A particle in a convex hexagon

The vertices are A(1, 0), B(6, 0), C(9, 1), D(6, 4), E(2, 6) and F(0, 1). Bound the lowest eigenvalue λ of the continuum −∇² with hard walls.

Bounds are rounded outwards (lower ones down, upper ones up), and mean energies are rounded up. Gaps and errors come from the printed bounds.

Each side has a linear function d that vanishes on it, and a point's distance from it is d/|∇d|.

side | function | length | value at (7/2, 5/2) | length/distance
AB | d₁ = y | 5 | 5/2 | 2
BC | d₂ = 3y + 6 − x | √10 | 10 | 1
CD | d₃ = 10 − x − y | 3√2 | 4 | 3/2
DE | d₄ = 14 − x − 2y | 2√5 | 11/2 | 20/11
EF | d₅ = 5x + 2 − 2y | √29 | 29/2 | 2
FA | d₆ = x + y − 1 | √2 | 5 | 2/5

The area is S = 32.5, the perimeter P = 23.676, and the last column adds up to Q = 8.7182. As 12d₁ + 5d₄ + d₅ = 72, the inradius is R ≤ 72/(12 + 5√5 + √29) ≤ 2.521. With j = 2.4048255… the first zero of J₀, the classical inequalities for convex regions give:

name | inequality | bound
Hersch | λ ≥ (π/2R)² | 0.3882
Makai | λ ≥ (πP/4S)² | 0.3273
Faber–Krahn | λ ≥ πj²/S | 0.5590
Pólya–Szegő | λ ≤ j²Q/2S | 0.7757
Pólya | λ ≤ (πP/2S)² | 1.310

Next, |∇ψ|² = (5/56)(∂xψ − 3∂yψ)² + (6/35)(2∂xψ + ∂yψ)² + (1/40)(3∂xψ − ∂yψ)². The longest chords in these directions are 2×(1, −3) (between E and (4, 0)), 3×(2, 1) (between F and D) and (45/17)×(3, −1) (between C and (18/17, 62/17)). On a chord t×v, the squared derivative along v costs at least π²/t², so λ ≥ π²(5/224 + 2/105 + 289/81000) ≥ 0.4435.

Barta's bound is the infimum of −∇²φ/φ for a positive φ. With φ = d₁^0.8 d₂^0.2 d₃^0.2 d₄^0.8 d₅^0.9 d₆^0.3 that ratio is

0.16/d₁² + 1.6/d₂² + 0.32/d₃² + 0.8/d₄² + 2.61/d₅² + 0.42/d₆² − 0.96/(d₁d₂) + 0.32/(d₁d₃) + 2.56/(d₁d₄) + 2.88/(d₁d₅) − 0.48/(d₁d₆) + 0.16/(d₂d₃) + 1.6/(d₂d₄) + 3.96/(d₂d₅) − 0.24/(d₂d₆) − 0.96/(d₃d₄) + 1.08/(d₃d₅) + 0.24/(d₃d₆) + 1.44/(d₄d₅) + 1.44/(d₄d₆) − 1.62/(d₅d₆).

Exact Bernstein coefficients on 12 triangles show it to be at least 0.424. At (3.2, 2.4), where d = (2.4, 10, 4.4, 6, 13.2, 4.6), it is 0.4257. This bound is below Faber–Krahn's.

Crouzeix–Raviart elements prove λ₂ ≥ 1.34, so Temple's bound is mean − variance/(1.34 − mean). The trial states are d₁d₂d₃d₄d₅d₆ times a polynomial. The mean energy and variance below belong to the polynomial that is best for Temple, and Rayleigh's upper bound has its own.

degree | terms | mean | variance | Temple | Rayleigh | gap/Rayleigh | time
0 | 1 | 0.7334 | 0.3534 | 0.1508 | 0.7334 | 79% | 7 ms
1 | 3 | 0.7309 | 0.3238 | 0.1992 | 0.7105 | 72% | 8 ms
2 | 6 | 0.7499 | 0.2012 | 0.4089 | 0.6825 | 40% | 10 ms
4 | 15 | 0.7900 | 0.1439 | 0.5283 | 0.6708 | 21% | 20 ms
6 | 28 | 0.7938 | 0.1154 | 0.5825 | 0.6678 | 13% | 30 ms
8 | 45 | 0.7968 | 0.10191 | 0.6091 | 0.6668 | 8.7% | 40 ms

Lehmann–Goerisch with 796 quintic finite-element functions gives 0.6655689 ≤ λ ≤ 0.6655693. Measured from the latter, Temple's error at degree 8 is about 46 times Rayleigh's. At D, with 161.6°, ψ grows as r^1.11, but these polynomials as r².